Inner projections for a two-electron quantum dot, with screened Coulomb repulsion

Two electrons in ℝ² have H = ½(p₁² + p₂² + r₁² + r₂²) + V in oscillator units, with V = 30/(0.25r + r³) at distance r. E is the lowest level with relative angular momentum 3 (a triplet) and an unexcited centre of mass.

Bounds are rounded outwards (lower ones down, upper ones up). Gaps come from the printed numbers.

Write the state as f(r) times the free r³ exp(−r²/4). On f, H = 5 + K + V, and means ⟨…⟩ have the weight r⁷ exp(−r²/2). Here Krᵏ = k rᵏ − k(k + 6) rᵏ⁻², so Kr = −7/r + r and Kr² = −16 + 2r². Its levels are 0, 2, 4, … ⟨Krᵏ⟩ = 0 and ⟨r⟩ = μ = (35/16)√(π/2) ≈ 2.741625 give ⟨r⁻¹⟩ = (1/7)μ, ⟨r²⟩ = 8, ⟨r³⟩ = 9μ, ⟨r⁴⟩ = 80, ⟨r⁵⟩ = 99μ, ⟨r⁶⟩ = 960 and ⟨r⁷⟩ = 1287μ.

Schwarz's inequality gives V ≥ |g⟩⟨g|/⟨g²/V⟩ for any g. Choosing g = (K − ε)f makes this weaker repulsion solvable: it lifts as many of K's levels above ε as the quadratic form G = ⟨fg⟩ + ⟨g²/V⟩ has negative directions. Try f = 1 + (120/7)r, with Kf = −120/r + (120/7)r and 1/V = (0.25r + r³)/30:
⟨f²⟩ = ⟨1 + (240/7)r + (14400/49)r²⟩ = 1 + (240/7)μ + 115200/49 = 115249/49 + (240/7)μ
⟨f Kf⟩ = ⟨−120/r − 14400/7 + (120/7)r + (14400/49)r²⟩ = −(120/7)μ − 14400/7 + (120/7)μ + 115200/49 = 14400/49
⟨(0.25r + r³)f²⟩ = ⟨(1/4)r + (60/7)r² + (3649/49)r³ + (240/7)r⁴ + (14400/49)r⁵⟩ = (1/4)μ + 480/7 + (32841/49)μ + 19200/7 + (1425600/49)μ = 19680/7 + (5833813/196)μ
⟨(0.25r + r³)f Kf⟩ = ⟨−30 − (3600/7)r − (810/7)r² − (97200/49)r³ + (120/7)r⁴ + (14400/49)r⁵⟩ = 2910/7 + (525600/49)μ
⟨(0.25r + r³)(Kf)²⟩ = ⟨3600/r + (93600/7)r − (198000/49)r³ + (14400/49)r⁵⟩ = (3600/7)μ + (93600/7)μ − (1782000/49)μ + (1425600/49)μ = (324000/49)μ.
So G ≈ 898.15 − 4434.3ε + 2813.8ε², negative from 0.239 to 1.337. Hence E − 5 ≥ 1.337.

At ε = 1.387, one level must be lifted:
f = 1 − 0.81r − 0.18r²
g = 5.67/r + 1.493 + 0.31347r − 0.11034r²
⟨fg⟩ ≈ ⟨5.67/r − 3.0997 − 1.91646r − 0.6329907r² + 0.0329508r³ + 0.0198612r⁴⟩ ≈ −8.79518
⟨g²/V⟩ ≈ ⟨0.2679075/r + 0.1410885 + 1.119828r + 0.561727r² + 0.1908665r³ − 0.01108428r⁴ − 0.007605602r⁵ − 0.002305885r⁶ + 0.0004058305r⁷⟩ ≈ 8.78679.
G ≈ −0.00839 < 0, so E − 5 ≥ 1.387. Bazley's projection on 1, 2, 4, 8 and 16 of K's eigenfunctions gives 1.182, 1.378, 1.38942, 1.389506 and 1.3895455.

Building f from the first n of 1, r, r², …, with Rayleigh–Ritz in the same, encloses E − 5. Gaps are relative to V's shift of this level, about 1.39.
n | lower | upper | gap | time
2 | 1.371 | 1.405 | 2.4% | 50 ms
3 | 1.3879 | 1.3904 | 0.18% | 10 ms
4 | 1.38933 | 1.38962 | 0.021% | 10 ms
6 | 1.3895484 | 1.3895505 | 0.00015% | 20 ms
8 | 1.38954922 | 1.38955006 | 6.0×10⁻⁵% | 40 ms
12 | 1.3895497986 | 1.3895498032 | 3.3×10⁻⁷% | 70 ms
So 6.3895497986 ≤ E ≤ 6.3895498032.